Bounds from closed walks for the attractive Hubbard model on a two-dimensional net with four-rings, hexagons and three sites per cell at n = 1

Spin-½ electrons move on an infinite two-dimensional lattice with sites A, B and C in each cell. Each cell's bonds, with the far end's cell offset in brackets, are of four types:
  α: A–B, A–B(1,1)
  β: A–C
  γ: A–A(1,0)
  δ: C–C(1,0)
Coordination numbers are 5 for A, 2 for B, and 3 for C.

  H = −Σ_bonds t T_ij + Σ_sites U d_i,

with T_ij = Σ_σ (c†_iσ c_jσ + h.c.), n_i = n_i↑ + n_i↓ and d_i = n_i↑ n_i↓. Here t = 1 and U = −2. There is n = 1 electron per site, and e is the ground-state energy per site. What do closed walks prove about e and ⟨d⟩?

Bounds are rounded outwards (lower ones down, upper ones up). Gaps come from the printed bounds, as does the percentage after “at least”, which is rounded down.

The Langer–Mattis bound. The lattice is bipartite, so averaging over particle–hole conjugation makes every ⟨n_iσ⟩ = ½. Then b_iσ = (2n_i,−σ − 1)c_iσ has {b, b†} = 1 and ⟨{c, b†}⟩ = 0, so c and b obey Pauli's principle as two orbitals would. Since d = (c†b + b†c)/4 + n_σ/2, H is quadratic in them apart from U/4 per site, and a level ε of the hopping matrix gives the block [[ε, −0.25], [−0.25, 0]] for each spin. Filling the negative levels gives
  e ≥ −0.5 − avg √(ε² + 0.25),
where avg is the mean over that matrix's spectrum. The Fermi sea in a staggered potential ±Δ, averaged over its sign, has ⟨d_i⟩ = ¼ + m_i², m_i being its staggered shift of ⟨n_i↑⟩. With |U|m² ≥ 2Δm − Δ²/|U|,
  e ≤ −0.5 + Δ²/2 − avg √(ε² + Δ²).

At wave vector k the levels solve ε³ + (4 cos k₁)ε² − (1 − 2 cos 2k₁ + 2 cos(k₁ + k₂))ε − 4 cos k₁ − 2 cos k₂ − 2 cos(2k₁ + k₂) = 0. Let w count the walks of j steps to each site. Then Σw², averaged over the start, is M_2j = avg ε^2j.
  From A, by j:
    1: 1 on A(−1,0), B, C, A(1,0), B(1,1). Σw² = 5.
    2: 5 on A; 2 on C(−1,0), C(1,0); 1 on A(−2,0), A(−1,−1), B(−1,0), B(0,1), B(1,0), A(1,1), A(2,0), B(2,1). Σw² = 41.
    3: 10 on A(−1,0), A(1,0); 9 on C; 6 on B, B(1,1); 3 on C(−2,0), C(2,0); 2 on A(−2,−1), A(0,−1), A(0,1), A(2,1); 1 on A(−3,0), B(−2,0), B(−1,−1), C(−1,−1), B(−1,1), C(1,1), B(2,0), B(2,2), A(3,0), B(3,1). Σw² = 397.
    4: 41 on A; 22 on C(−1,0), C(1,0); 16 on A(−2,0), A(2,0); 12 on 6 sites; 4 on C(−3,0), C(3,0); 3 on 8 sites; 2 on 4 sites; 1 on 8 sites. Σw² = 4153.
  From B, by j:
    1: 1 on A(−1,−1), A. Σw² = 2.
    2: 2 on B; 1 on A(−2,−1), B(−1,−1), C(−1,−1), A(−1,0), A(0,−1), C, A(1,0), B(1,1). Σw² = 12.
    3: 6 on A(−1,−1), A; 2 on C(−2,−1), B(−1,0), C(−1,0), C(0,−1), B(1,0), C(1,0); 1 on A(−3,−1), A(−2,−2), B(−2,−1), A(−2,0), B(0,−1), B(0,1), A(1,−1), A(1,1), A(2,0), B(2,1). Σw² = 106.
    4: 12 on 5 sites including the start; 10 on C(−1,−1), C; 7 on B(−1,−1), B(1,1); 3 on 4 sites; 2 on 6 sites; 1 on 12 sites. Σw² = 1090.
    5: 53 on A(−1,−1), A; 25 on 4 sites; 24 on B(−1,0), B(1,0); 19 on 4 sites; 14 on 4 sites; 13 on A(−2,−2), A(1,1); 4 on 4 sites; 3 on 8 sites; 2 on 6 sites; 1 on 10 sites. Σw² = 12006.
  From C, by j:
    1: 1 on C(−1,0), A, C(1,0). Σw² = 3.
    2: 3 on C; 2 on A(−1,0), A(1,0); 1 on C(−2,0), B, B(1,1), C(2,0). Σw² = 21.
    3: 9 on A; 6 on C(−1,0), C(1,0); 3 on A(−2,0), A(2,0); 2 on B(−1,0), B(0,1), B(1,0), B(2,1); 1 on C(−3,0), A(−1,−1), A(1,1), C(3,0). Σw² = 191.
    4: 22 on A(−1,0), A(1,0); 21 on C; 10 on 4 sites; 4 on A(−3,0), A(3,0); 3 on 8 sites; 1 on 6 sites. Σw² = 1919.
    5: 85 on A; 53 on C(−1,0), C(1,0); 42 on A(−2,0), A(2,0); 25 on 4 sites; 18 on A(−1,−1), A(1,1); 15 on C(−3,0), C(3,0); 6 on 4 sites; 5 on A(−4,0), A(4,0); 4 on 8 sites; 3 on 4 sites; 1 on 4 sites. Σw² = 20331.
Carried on to j = 6, this gives M_2 = (5 + 2 + 3)/3 = 10/3, M_4 = (41 + 12 + 21)/3 = 74/3, M_6 = (397 + 106 + 191)/3 = 694/3, M_8 = (4153 + 1090 + 1919)/3 = 7162/3, M_10 = 25950 and M_12 = 876062/3.

In x = ε², the square root has negative even derivatives and positive odd ones. So Gauss's quadrature overestimates its mean, and Radau's, with an extra node at x = 0, underestimates it.
  One Gauss node, at M_2: e ≥ −0.5 − √(10/3 + 0.25) ≥ −2.3930.
  One Radau node, at M_4/M_2 = 7.4 with weight M_2²/M_4 = 50/111, and Δ = 0.7: −0.5 + 0.245 − (61/111) × 0.7 − (50/111)√(7.4 + 0.49) gives e ≤ −1.9049.
More nodes are zeros of the orthogonal polynomials P_(j+1) = εP_j − a_j P_(j−1), with a_j = 10/3, 61/15, 3.6, 520/183, 74935/19032, ≈3.6144. Numbers marked ≈ are rounded from exact fractions, which the later steps use. An equation with ≈ has rounded coefficients, and the nodes solve the exact one. Each sum is of weight × square root, and its bound is certified from unrounded values.
  Gauss, to M_6: x² − 11x + 12 = 0 at 1.22800 and 9.77200; 0.75359 × 1.21573 + 0.24641 × 3.16575 ≈ 1.69623, so e ≥ −2.1963.
  Radau, to M_8, Δ = 0.51: 183x² − 2533x + 6044 = 0 at 3.06464 and 10.77689; 0.34988 × 0.51000 + 0.47625 × 1.82339 + 0.17387 × 3.32220 ≈ 1.62446, so e ≤ −1.9944.
  Gauss, to M_10: 6344x³ − 112789x² + 484287x − 299740 = 0 at 0.74171, 5.54118 and 11.49595; 0.61179 × 0.99585 + 0.26588 × 2.40649 + 0.12233 × 3.42724 ≈ 1.66834, so e ≥ −2.1684.
  Radau, to M_12, Δ = 0.44: x³ − 21.393x² + 126.37x − 166.62 ≈ 0 at 1.84532, 7.48579 and 12.06218; 0.25067 × 0.44000 + 0.47143 × 1.42791 + 0.19419 × 2.77117 + 0.08371 × 3.50083 ≈ 1.61464, so e ≤ −2.0178.
Walks of 16 steps give −2.1579 ≤ e ≤ −2.0250, and of 24 steps give −2.1524 ≤ e ≤ −2.0299, and of 32 steps give −2.1515 ≤ e ≤ −2.0312, in <0.1 s. By Radau's rule the lower formula is at most −2.1509.

Anderson's bound instead spreads one cell of H − μN over equivalent terms of an operator h on the sites A00 C00 A10 B10 C10 C20, numbered from 1, and takes its lowest level over all particle numbers. Sites are named by position, so B10 is site B of cell (1,0). The best weights, at μ = −1, round to
  h = −2 T_34 − 0.01 T_12 − 0.99 T_35 − T_13 − 0.5 T_25 − 0.5 T_56 + 0.11 d_1 − 2.11 d_3 − 2 d_4 + 0.05 d_2 − 1.93 d_5 − 0.12 d_6 − 0.06 n_1 + 1.06 n_3 + n_4 − 0.03 n_2 + 0.97 n_5 + 0.06 n_6.
With 0, 1, 2, … electrons the lowest levels are about 0.00, −1.58, −3.92, −4.30, −4.876, −4.884, −4.890, −4.890, −4.889, −4.30, −3.93, −1.59, 0.00. The proved minimum gives e ≥ [−4.8905 − 1 × 3]/3 ≥ −2.6302. A separate certificate, not shown, has less rounded coefficients, and its own minimum over all particle numbers gives −2.6296.
Below, U varies, and the best bounds' gap is relative to U/2 minus the upper bound.
U | Langer–Mattis | cluster | upper bound | gap
−0.5 | −1.6631 | −2.2010 | −1.6357 | 2.0%
−1 | −1.8140 | −2.3369 | −1.7642 | 3.9%
−2 | −2.1515 | −2.6296 | −2.0312 | 12%
−4 | −2.9158 | −3.2909 | −2.6913 | 32%
−8 | −4.6348 | −4.8536 | −4.3931 | 61%
The cluster is better in no row. At large |U| the two formulas tend to U/2 − (20/3)/|U| and U/2 − (10/3)/|U|.

At U = −2, a BCS state (on-site pair amplitudes up to 0.23) improves the upper bound to −2.0366, so at least 4% of the gap between the two 32-step bounds lies on the upper side. Thus −2.1515 ≤ e ≤ −2.0366. The lower bound comes from walks of 32 steps, by a separate certificate that is not shown. Since e is concave in U with slope ⟨d⟩, the chord to U = 0 gives ⟨d⟩ ≥ (−1.5288 + 2.0366)/2 ≥ 0.253, and that to U = −8 gives ⟨d⟩ ≤ (−2.0366 + 4.6348)/6 ≤ 0.434. The bound −1.5288 at U = 0 is from the same Gauss rule. Uncertified, the 32-step lower bound's slope is 0.356, and the best trial state has 0.282.